A ground-state bootstrap for a spin-½ chain with XXZ, ZZ and X terms

Each site n ∈ ℤ has a spin ½, with Pauli matrices Xₙ, Yₙ, Zₙ, and

H = Σₙ [−XₙXₙ₊₁Zₙ₊₂ + 0.75 ZₙZₙ₊₁ + 0.5 Xₙ].

Without a trial state, bound ⟨XₙXₙ₊₁Zₙ₊₂⟩ and the energy per site, e, in every translation-invariant ground state.

Bounds are rounded outwards (lower ones down, upper ones up). Widths and percentages come from the printed bounds.

A ground state is stationary and no local operator A can lower its energy, so ⟨[H, A]⟩ = 0 and ⟨A†[H, A]⟩ ≥ 0. Here

[H, Xₙ] = 2i(0.75Zₙ₋₁Yₙ + 0.75YₙZₙ₊₁ − Xₙ₋₂Xₙ₋₁Yₙ),
[H, Yₙ] = 2i(0.5Zₙ − 0.75Zₙ₋₁Xₙ − 0.75XₙZₙ₊₁ + Xₙ₋₂Xₙ₋₁Xₙ − Xₙ₋₁ZₙZₙ₊₁ − ZₙXₙ₊₁Zₙ₊₂),
[H, Zₙ] = 2i(−0.5Yₙ + Xₙ₋₁YₙZₙ₊₁ + YₙXₙ₊₁Zₙ₊₂).

A semidefinite program over locally translation-invariant density matrices on four spins gives only ⟨XₙXₙ₊₁Zₙ₊₂⟩ ≥ −0.708. Each line adds one equation, or the real part of one inequality, rescaled and with its strings translated to the origin. It was picked for its gain and brevity, from up to 12 violated ones tried at that step. Its value at the previous optimum and the program's new bound follow.
- A = X₁Y₂: ⟨X₁ + 3Z₁Z₂ − 8X₁X₂Z₃⟩ ≤ 0 (was 5.66), and now ⟨XₙXₙ₊₁Zₙ₊₂⟩ ≥ −0.359.
- A = 2Z₁ − iY₂ − 2Z₂: ⟨12X₁ − 8X₁Z₂ − 2Y₁Y₂ + Z₁Z₂ − 8X₁Z₃ − 38X₁X₂Z₃ − 16Y₁Y₂Z₃ + 3Z₁X₂Z₃ + 4Z₁Z₂X₃Z₄⟩ ≤ −4 (was 16.02), and now ⟨XₙXₙ₊₁Zₙ₊₂⟩ ≥ −0.256.
- A = X₁ + iY₁ + 2Z₁Z₂: ⟨2X₁ + 2Z₁ − 4X₁X₂ − 4X₁Z₂ − 2Y₁Y₂ − 4Z₁Z₂ + 24X₁X₂Z₃ + 3Z₁X₂Z₃ − 4X₁X₂X₃Z₄ + 4Y₁Y₂X₃Z₄⟩ ≥ 0 (was −12.22), and now ⟨XₙXₙ₊₁Zₙ₊₂⟩ ≥ −0.160.
- A = Y₂ + iZ₁X₂: ⟨2X₁ + 6Z₁Z₂ + 3Z₁Z₃ − 8X₁X₂Z₃ + 4Y₁Y₂Z₃⟩ ≤ −3 (was 0.29), and now ⟨XₙXₙ₊₁Zₙ₊₂⟩ ≥ −0.083.

Starting afresh from e ≤ 1.288:
- A = X₁ − 3iY₁Z₂: ⟨18X₁ + 30Z₁Z₂ + 9Z₁Z₃ − 56X₁X₂Z₃ − 12X₁X₂Z₄⟩ ≤ −9 (was 71.12), and now e ≤ 0.193.
- A = 2X₂ − 2iZ₁Y₂ − Z₁Z₂: ⟨13X₁ + 4X₁X₂ − 8X₁Z₂ − 2Y₁Y₂ + 26Z₁Z₂ + 12Z₁Z₃ − 20X₁X₂Z₃ + 3Z₁X₂Z₃ − 4Z₁Z₂X₃Z₄⟩ ≤ −16 (was 6.99), and now e ≤ −0.108.
- A = X₁X₂ + Y₁Y₂: ⟨X₁ + 3Z₁Z₂ − 3Z₁Z₃ − 4X₁X₂Z₃ + 2X₁X₂Z₄⟩ ≤ 0 (was 2.13), and now e ≤ −0.189.
The short conditions tried left ⟨XₙXₙ₊₁Zₙ₊₂⟩ ≤ 0.708 almost or wholly unchanged.

The state may be averaged over complex conjugation and over the Pauli strings that commute with H, which settles many equations. With the remaining ones that fit the window (for single strings A within it), and the inequalities of all A on k adjacent spins, the bounds are as follows. Widths are those of e, relative to the estimate |e| ≈ 1.06148 from the trial state below.

spins | k | equations | ⟨XₙXₙ₊₁Zₙ₊₂⟩ | e | width / |e| | time
3 | 1 | 1 | −0.126 to 1 | −1.301 to 0.286 | 150% | 0.05 s
4 | 2 | 6 | 0.144 to 0.686 | −1.222 to −0.526 | 66% | 0.1 s
5 | 3 | 28 | 0.320 to 0.494 | −1.0714 to −0.824 | 23% | 1 s
6 | 3 | 121 | 0.327 to 0.466 | −1.068 to −0.848 | 21% | 28 s

A matrix-product state of bond dimension 32 has ⟨XₙXₙ₊₁Zₙ₊₂⟩ = 0.3671 and proves e ≤ −1.06148. On five spins:

conditions | ⟨XₙXₙ₊₁Zₙ₊₂⟩
equations only | −0.560 to 0.559
equations, k = 1 | −0.088 to 0.559
equations, k = 2 | 0.162 to 0.535
equations, k = 3 | 0.320 to 0.494
e ≤ −1.06148 only | 0.320 to 0.454
equations, k = 3, e ≤ −1.06148 | 0.352 to 0.403

The interval from commutators, of width 0.174, is 1.3 times wider than the one from the trial energy, of width 0.134. On five spins positivity alone gives e ≥ −1.0747, and commutators raise that to −1.0714, closing about 25% of its gap to −1.06148. Without a trial state, the best bounds are 0.327 ≤ ⟨XₙXₙ₊₁Zₙ₊₂⟩ ≤ 0.466 and −1.068 ≤ e ≤ −0.848. They come from the first table's row for six spins. The programs' certificates are not printed.